Zero-energy scattering off a soft barrier

(a) In three dimensions H = −∇² + V (ħ²/2m = 1), with V = 12 − 6r² for r < 1 and V = 0 beyond. The regular zero-energy solution with ℓ = 1 has the radial part r(1 − a/r³) outside. Enclose a.
(b) As in (a), with V = 12 − 6r³ in place of 12 − 6r².

Bounds are rounded outwards (lower ones down, upper ones up). Gaps and percentages come from the rounded numbers as printed.

(a) Write that part as rf. Then f + Kf = 1, where K takes each rⁿ in Vf to ((n + 5)/3 − rⁿ⁺²)/((n + 2)(n + 5)). K is positive for the product (f, g) = (1/3)∫Vfg r⁴dr, and a = (1, (1 + K)⁻¹1). The Born terms are mₖ = (1, Kᵏ1).

m₀ = (1, 1) = 4/5 − 2/7 = 18/35. As K ≥ 0, a ≤ 18/35 < 0.5143.

K1 = 3/2 − 6r²/5 + 3r⁴/14, so m₁ = (1, K1) = 6/5 − 39/35 + 38/105 − 3/77 = 472/1155. Schwinger's a ≥ 2(1, g) − (g, (1 + K)g) with constant g gives a ≥ m₀²/(m₀ + m₁) = (18/35)²/(1066/1155) = 5346/18655 > 0.2865.

m₂ = (K1, K1) = 9/5 − 27/10 + 302/175 − 99/175 + 297/3185 − 3/490 = 5528/15925. The same step on m₀ − a = (1, K(1 + K)⁻¹1) gives a ≤ m₀ − m₁²/(m₁ + m₂) = 18/35 − (472/1155)²/(397184/525525) < 0.2934.

So 0.2865 ≤ a ≤ 0.2934, a gap of 2.4% of a itself. Numerically (uncertified) a ≈ 0.29225. On the same scale the lower bound misses it by 2.0%, and the upper bounds 0.5143 and 0.2934 by 76% and 0.39%. The partial sums of the Born series Σ(−1)ᵏmₖ are 0.514, 0.106 and 0.453.

(b) m₀ = (1, 1) = 4/5 − 1/4 = 11/20. As K ≥ 0, a ≤ 11/20 = 0.55.

K1 = 8/5 − 6r²/5 + 3r⁵/20, so m₁ = (1, K1) = 32/25 − 24/35 − 2/5 + 3/10 − 3/130 = 1072/2275. Schwinger's a ≥ 2(1, g) − (g, (1 + K)g) with constant g gives a ≥ m₀²/(m₀ + m₁) = (11/20)²/(9293/9100) = 11011/37172 > 0.2962.

m₂ = (K1, K1) = 256/125 − 384/175 − 16/25 + 16/25 + 24/25 − 9/25 − 24/325 + 27/500 − 1/400 = 78509/182000. The same step on m₀ − a = (1, K(1 + K)⁻¹1) gives a ≤ m₀ − m₁²/(m₁ + m₂) = 11/20 − (1072/2275)²/(23467/26000) < 0.3040.

So 0.2962 ≤ a ≤ 0.3040, a gap of 2.6% of a itself. Numerically (uncertified) a ≈ 0.30271. On the same scale the lower bound misses it by 2.2%, and the upper bounds 0.5500 and 0.3040 by 82% and 0.43%. The partial sums of the Born series Σ(−1)ᵏmₖ are 0.550, 0.0788 and 0.510.